Quantum Max Cut on a tree with 14 vertices

On 14 qubits, hᵢⱼ = (1 − SWAPᵢⱼ)/2 projects on a singlet. Bound the top eigenvalue λ of Σ hᵢⱼ over the 13 edges 1–2, 2–3, 2–14, 3–4, 4–5, 5–6, 5–7, 8–9, 9–10, 9–14, 11–12, 12–13, 12–14.

Bounds are rounded outwards (lower ones down, upper ones up). Percentages come from the printed bounds, and the share of λ that the matching achieves is rounded down.

Any state's score bounds λ from below. A maximum cut, {1,3,5,8,10,11,13,14} | {2,4,6,7,9,12}, takes every edge, and scores 13/2 as a product state. Singlets on the matching 2–14, 3–4, 5–7, 9–10, 12–13 leave 1/4 on the other edges, and score 5 + 8/4 = 7.

From above, a star of d edges has Σh ≤ (d+1)/2, so the positive parts of 2⟨h⟩ − 1 form a fractional matching. Its dual, yᵢ + yⱼ ≥ 1 with y = 1 on {2,3,5,9,12} (0 elsewhere), gives λ ≤ (13 + 5)/2 = 9.

Squares of Hermitian operators are nonnegative, and expand by h² = h and {hᵢⱼ, hᵢₖ} = (hᵢⱼ + hᵢₖ − hⱼₖ)/2. Images are under the 16 symmetries generated by (11 13), (8 10), (8 11)(9 12)(10 13) and (6 7).
  (9 − 5(h₁,₂ + h₂,₁₄) − 3h₂,₃)² = 81 − 45(h₁,₂ + h₂,₁₄) − 30h₂,₃ − 7.5(h₁,₃ + h₃,₁₄) − 12.5h₁,₁₄, weight 6
  (4 − 2h₂,₃ − 3h₃,₄)² = 16 − 9h₂,₃ − 12h₃,₄ − 3h₂,₄, weight 10
  (5 − 4h₃,₄ − 2h₄,₅)² = 25 − 20h₃,₄ − 12h₄,₅ − 4h₃,₅, weight 7
  (9 − 3h₄,₅ − 5(h₅,₆ + h₅,₇))² = 81 − 30h₄,₅ − 45(h₅,₆ + h₅,₇) − 7.5(h₄,₆ + h₄,₇) − 12.5h₆,₇, weight 6
  (2 − (h₈,₉ + h₉,₁₀ + h₉,₁₄))² = 4 − 2(h₈,₉ + h₉,₁₀ + h₉,₁₄) − 0.5(h₈,₁₀ + h₈,₁₄ + h₁₀,₁₄), weight 135, 2 images
The weighted sum is ≥ 0, with constant 6×81 + 10×16 + 7×25 + 6×81 + 2×135×4 = 2387. Dropping non-edges, each coefficient of −h should reach 270:
  1–2: 6×45 = 270
  2–3: 6×30 + 10×9 = 270
  2–14: 6×45 = 270
  3–4: 10×12 + 7×20 = 260, short by 10
  4–5: 7×12 + 6×30 = 264, short by 6
  5–6, 5–7: 6×45 = 270
  8–9, 9–10, 11–12, 12–13: 135×2 = 270
  9–14, 12–14: 135×2 = 270
Since h ≤ 1, λ ≤ (2387 + 16)/270 = 8.9.

Diagonalization certifies 8.6066 ≤ λ ≤ 8.6067. Measured from the lower end, the stars are 4.6% off and these squares 3.4%. At level k of a hierarchy, a semidefinite program finds the best sum of squares of degree-k polynomials in Paulis or swaps:
  Pauli level 1 (41 moments): λ ≤ 13.0001, 51% off
  swap level 1 (767 moments, 0.4 s): λ ≤ 8.6746, 0.79% off
  Pauli level 2 (767 moments, 0.6 s): λ ≤ 8.6393, 0.38% off
  swap level 1 plus products of two edges (1346 moments, 1 s): λ ≤ 8.6127, 0.071% off

Uncertified ⟨h⟩ at swap level 1 (in brackets, the top eigenstate), for one edge of each symmetry class: 0.78 (0.80) on 1–2, 0.54 (0.52) on 2–3, 0.61 (0.57) on 2–14, 0.86 (0.86) on 3–4, 0.53 (0.51) on 4–5, 0.71 (0.71) on 5–6, 0.70 (0.70) on 8–9, 0.58 (0.55) on 9–14.

Total spin 7 scores 0. For each lower total spin S, the top eigenvalue, and its bound from swap level 1 with ⟨hS²⟩ = S(S+1)⟨h⟩ imposed:
  S = 6, irrep [13,1], dimension 14 − 1 = 13: 2.513; bound 2.516
  S = 5, irrep [12,2], dimension 91 − 14 = 77: 4.613; bound 4.769
  S = 4, irrep [11,3], dimension 364 − 91 = 273: 6.374; bound 6.741
  S = 3, irrep [10,4], dimension 1001 − 364 = 637: 8.033; bound 8.193
  S = 2, irrep [9,5], dimension 2002 − 1001 = 1001: 8.569; bound 8.652
  S = 1, irrep [8,6], dimension 3003 − 2002 = 1001: 8.607; bound 8.675
  S = 0, irrep [7,7], dimension 3432 − 3003 = 429: 8.464; bound 8.561
Only S = 1 and 2 have bounds reaching λ.

By the printed squares alone, the matching achieves 7/8.9 ≥ 78.6% of λ.